Grand potential of free fermions on a three-dimensional net with coordination 4 and 5 at T = 1/2

The infinite net has sites A, B and C in each cell (r₁,r₂,r₃). The bonds are A–A(1,0,0), A–C, A–C(0,0,−1), B–B(1,0,0), B–C, B–C(−1,0,0), B–C(0,−1,0) and their translates, where a bare letter means cell 0. Spinless fermions hop with the one-particle matrix h, whose elements are −1 on every bond, at zero chemical potential. With Boltzmann's constant 1, bound W = −T ln 2 − Ω, where Ω is the grand potential per site.

Bounds are rounded outwards (lower ones down, upper ones up), and the gaps between them come from the printed numbers.

Over h's eigenvalues ε, Ω = ⟨ε⟩/2 − T⟨ln 2cosh(ε/2T)⟩. So W is the mean of g(x) = (1/2) ln cosh(√x) over the spectrum of x = h². As a sum of T ln(1 + x/ν²) over Matsubara frequencies ν, g has derivatives of alternating sign. The largest absolute row sum of h is 5, so x ≤ 25.

Summing the squares in a row of hᵏ gives the diagonal of h²ᵏ.
At A, h²: 4×1² = 4; h⁴: 4² + 14×1² = 30; h⁶: 2×8² + 2×7² + 16×2² + 20×1² = 310; h⁸: 30² + 4×15² + 6×14² + 2×13² + 2×10² + 6×4² + 12×3² + 36×2² + 34×1² = 3896.
At B, h²: 5×1² = 5; h⁴: 5² + 20×1² = 45; h⁶: 5×9² + 4² + 27×2² + 16×1² = 545; h⁸: 45² + 4×19² + 4×17² + 4×16² + 8×14² + 8² + 4×5² + 9×4² + 18×3² + 26×2² + 36×1² = 7827.
At C, h²: 5×1² = 5; h⁴: 5² + 18×1² = 43; h⁶: 3×9² + 2×8² + 2×5² + 6×2² + 46×1² = 491; h⁸: 43² + 2×19² + 4×17² + 6×15² + 4×14² + 2×12² + 8² + 2×6² + 7×4² + 6×3² + 56×2² + 24×1² = 6699.

For k = 0, 1, …, the moments mₖ = ⟨xᵏ⟩ begin 1, 14/3, 118/3, 1346/3, 18422/3, 94318, 4690726/3, 81951604/3. The means of (25 − x)xᵏ begin 61/3, 232/3, 1604/3, 5076, 177596/3, 2383124/3.

A Gauss, Radau or Lobatto rule replaces the spectrum by a few weighted nodes with the same moments up to order K, fixing none, one or both ends of x's range as nodes. The others are the roots of a polynomial that is orthogonal under the weight which vanishes at those ends. The rule integrates a Hermite interpolant of g, whose remainder has one sign, so rules with a node at 0 give lower bounds and the others upper bounds.
K = 1: Lobatto gives (61/75) g(0) + (14/75) g(25), so W ≥ 0.401.
   Gauss gives g(14/3), so W ≤ 0.741.
K = 2: Radau gives (79/177) g(0) + (98/177) g(59/7), so W ≥ 0.612.
   Radau gives 0.9593 g(232/61) + (158/3879) g(25) ≈ 0.613 + 0.088, so W ≤ 0.701.
K = 3: Lobatto gives 0.36592 g(0) + 0.61845 g(401/58) + (82/5245) g(25) ≈ 0 + 0.600 + 0.034, so W ≥ 0.634.
   Gauss, from the roots of 79x² − 1193x + 2460, gives 0.7835 g(2.464) + 0.2165 g(12.64) ≈ 0.360 + 0.310, so W ≤ 0.670.
K = 4: Radau, from the roots of 123x² − 2477x + 9052, gives 0.2575 g(0) + 0.63776 g(4.797) + 0.10477 g(15.34) ≈ 0 + 0.481 + 0.169, so W ≥ 0.650.
   Radau, from the roots of 2201x² − 27839x + 48004, gives 0.7052 g(2.060) + 0.2884 g(10.59) + 0.006406 g(25) ≈ 0.281 + 0.370 + 0.014, so W ≤ 0.665.
K = 5: Lobatto, from the roots of 12001x² − 209707x + 662150, gives 0.2213 g(0) + 0.62557 g(4.1369) + 0.15006 g(13.337) + 0.003096 g(25) ≈ 0 + 0.42469 + 0.22205 + 0.00667, so W ≥ 0.6534.
   Gauss, from the roots of 3496x³ − 92177x² + 586095x − 678020, gives 0.56182 g(1.4835) + 0.38407 g(7.5368) + 0.054109 g(17.346) ≈ 0.17100 + 0.39488 + 0.09393, so W ≤ 0.6599.
K = 6: Radau, from the roots of 169505x³ − 5354773x² + 46250112x − 98043562, gives 0.1711 g(0) + 0.5657 g(3.161) + 0.23029 g(9.8477) + 0.03286 g(18.58) ≈ 0 + 0.3148 + 0.2817 + 0.0594, so W ≥ 0.6559.
   Radau, from the roots of 610485x³ − 14335636x² + 80076649x − 79998164, gives 0.5027 g(1.274) + 0.415625 g(6.58498) + 0.08015 g(15.62) + 0.001491 g(25) ≈ 0.1345 + 0.3905 + 0.1306 + 0.0032, so W ≤ 0.6588.

Gaps are relative to the last row's midpoint, W ≈ 0.657, and some odd K are skipped.
K | W ≥ | W ≤ | gap/W
6 | 0.6559 | 0.6588 | 0.44%
7 | 0.6564 | 0.6578 | 0.21%
8 | 0.65694 | 0.65756 | 0.094%
10 | 0.65716 | 0.65731 | 0.023%
12 | 0.657215 | 0.657247 | 0.0049%
14 | 0.6572262 | 0.6572338 | 0.0012%
These rules and 14 exact moments took 0.3 s. The high-temperature series begins 7/6 − 59/36 + 673/135 − 156587/7560 ≈ −16.20, with growing terms. Over a range of T, K = 8 gives:
T | W ≥ | W ≤
2 | 0.269956 | 0.269957
1 | 0.459101 | 0.459106
1/2 | 0.65694 | 0.65756
1/4 | 0.7963 | 0.8027
1/8 | 0.871 | 0.887

Now reverse the hopping's sign on the B–B(1,0,0) bonds.
At A, h²: 4×1² = 4; h⁴: 4² + 14×1² = 30; h⁶: 2×8² + 2×7² + 4×2² + 20×1² = 262.
At B, h²: 5×1² = 5; h⁴: 5² + 20×1² = 45; h⁶: 5×9² + 4² + 15×2² + 16×1² = 497.
At C, h²: 5×1² = 5; h⁴: 5² + 18×1² = 43; h⁶: 3×9² + 2×8² + 6×2² + 48×1² = 443.
The moments become 1, 14/3, 118/3, 1202/3, 4690, 61038, …, first differing at m₃. With the same K for both models, it takes K = 4 to prove that this raises Ω, by W ≤ 0.649 against the old bound, W ≥ 0.650.